Pairing of 18 active neutrons in orbits of a spherical Nilsson potential: quasi-spin bounds

Above a frozen core, the model keeps four levels (0i13/2, 1f5/2, 2p1/2, 1g9/2) at ε = 0, 0.7, 1.4, 4.7 MeV, with room for Ω = 7, 3, 1, 5 time-reversed pairs. All 18 neutrons are paired (seniority 0). With p_j pairs in level j, and S₊ = Σ S_j₊ creating a pair in any state,
H = 1.4 p₂ + 2.8 p₃ + 9.4 p₄ − G S₊S₋, G = 0.15 MeV.
Bound the lowest energy E in this sector.

Bounds are rounded outwards (lower ones down, upper ones up), and the terms that go into them to the safe side. Gaps come from the printed numbers, unless stated otherwise.

The levels are quasi-spins 7/2, 3/2, 1/2, 5/2, with S_j₊S_j₋ = p_j(Ω_j − p_j + 1). The Fermi sea p = (7, 2, 0, 0) gives E ≤ 2.8 − 0.15·(7·1 + 2·2) = 1.15. The total quasi-spin is ≤ 8, so its Casimir gives S₊S₋ ≤ 9·8 = 72 and E ≥ 2.8 − 0.15·72 = −8. The state φ that attains 72 fills each level to 9/16, and has energy (9/16)·54 − 10.8 ≤ 19.575.

Schur complement. The state φ draws 9 of 16 places without replacement, so its energy variance is (9·7/15)·[455.52/16 − (54/16)²] ≤ 71.7334. Orthogonal to φ the quasi-spin is ≤ 7, so S₊S₋ ≤ 8·7 and H ≥ 2.8 − 0.15·56 = −5.6. The lower root of (19.575 − E)(−5.6 − E) = 71.7334 gives E ≥ −8.185.

Cauchy–Schwarz. With weights w = 0.48, 0.3, 0.12, 0.1 of sum 1, S₊S₋ ≤ Σ S_j₊S_j₋/w_j, so H ≥ Σ f_j(p_j) with convex f_j:
f₁ = −(0.15/0.48) p(8 − p), increments −2.188, −1.563, −0.938, −0.313, 0.313, 0.938, 1.563
f₂ = 1.4 p − (0.15/0.3) p(4 − p), increments −0.100, 0.900, 1.900
f₃ = 2.8 p − (0.15/0.12) p(2 − p), increments 1.550
f₄ = 9.4 p − (0.15/0.1) p(6 − p), increments 1.900, 4.900, 7.900, 10.900, 13.900
The 9 smallest increments end at 1.550 (next: 1.563) and give p = (6, 2, 1, 0), so E ≥ −3.75 + 0.8 + 1.55 + 0 ≥ −1.400.

Two-level pieces. Write H as a sum of three pieces, each with one step of the spectrum and a share of G, so that E is at least the sum of their minima. With q pairs above level k, a piece is tridiagonal in q, for two quasi-spins that Perron–Frobenius makes maximal.
k | piece | quasi-spins | q | lowest ≥
1 | 1.4 q − 0.027 S₊S₋ | 7/2, 9/2 | 2 to 9 | 2.0847
2 | 1.4 q − 0.042 S₊S₋ | 5, 3 | 0 to 6 | −0.9687
3 | 6.6 q − 0.081 S₊S₋ | 11/2, 5/2 | 0 to 5 | −2.3397
Piece 1 has diagonal (2.179, 3.309, 4.547, 5.893, 7.347, 8.909, 10.579, 12.357) and off-diagonal −0.027·(√147, √288, √375, √384, √315, √192, √63). Shifted by −2.0847, its pivots are 0.0943, 0.0879, 0.0736, 0.0954, 2.33, 6.73, 8.47, 10 > 0.
Piece 2 has diagonal (−0.756, 0.14, 1.204, 2.436, 3.836, 5.404, 7.14) and off-diagonal −0.042·(√108, √240, √336, √360, √300, √168). Shifted by 0.9687, its pivots are 0.213, 0.213, 0.185, 0.205, 1.71, 6.06, 8.1 > 0.
Piece 3 has diagonal (−2.187, 3.603, 9.717, 16.155, 22.917, 30.003) and off-diagonal −0.081·(√135, 16, √315, √288, √175). Shifted by 2.3397, its pivots are 0.153, 0.142, 0.246, 10.1, 25.1, 32 > 0.
Summing all three, E ≥ −1.224.

Barta. No off-diagonal element of H is positive, so E is at least the least local energy Hψ/ψ of any ψ > 0. With the amplitude Π x_j^p_j on each placement of the 9 pairs, Hψ/ψ = Σ 2ε_j p_j − G[9 + (Σ p_j/x_j)(Σ (Ω_j − p_j) x_j)]. For x = 1, 0.52, 0.19, 0.13, the five lowest of the 44 fillings p and the highest are
(7, 2, 0, 0): 2.8 − 0.15·(9 + 10.8462·1.36) ≥ −0.763
(7, 1, 1, 0): 4.2 − 0.15·(9 + 14.1863·1.69) ≥ −0.747
(5, 3, 1, 0): 7 − 0.15·(9 + 16.0324·2.65) ≥ −0.723
(6, 2, 1, 0): 5.6 − 0.15·(9 + 15.1094·2.17) ≥ −0.669
(6, 3, 0, 0): 4.2 − 0.15·(9 + 11.7693·1.84) ≥ −0.399
(5, 0, 0, 4): 37.6 − 0.15·(9 + 35.7693·3.88) ≥ 15.432
So E ≥ −0.763.

The projected BCS state (S₁₊ + 0.47 S₂₊ + 0.17 S₃₊ + 0.034 S₄₊)⁹|0⟩/9! has a squared norm of about 0.290, the t⁹ coefficient of (1 + t)⁷ (1 + 0.2209 t)³ (1 + 0.0289 t) (1 + 0.001156 t)⁵. It has ⟨p⟩ ≈ 6.56, 2.20, 0.196, 0.0443 and, from unrounded values, Σ 2ε_j⟨p_j⟩ ≤ 4.05141 and ⟨S₊S₋⟩ ≥ 25.66333, so E ≤ 4.05141 − 0.15·25.66333 ≤ 0.2020. Barta's least and greatest local energies Hψ/ψ for a converged ψ > 0 (44 components, 10 ms) give 0.1816 ≤ E ≤ 0.1817, with ⟨p⟩ ≈ 6.57, 2.19, 0.191, 0.0450. That upper bound is a gain of 0.9683 MeV on the sea, of which this projected state misses 2.1%.

The column G = 0.15 gives the gap from each lower bound above to 0.1817, as a share of that gain. The other two use their own gains, and retuned, unrounded bounds.
method | G = 0.0375 | G = 0.15 | G = 0.6 | time
Casimir | 5178% | 845% | 121% | <1 ms
Schur | 9420% | 864% | 83% | <1 ms
Cauchy–Schwarz | 910% | 163% | 60% | 40 ms
two-level pieces | 822% | 145% | 6.6% | 20 ms
Barta | 305% | 98% | 15% | 30 ms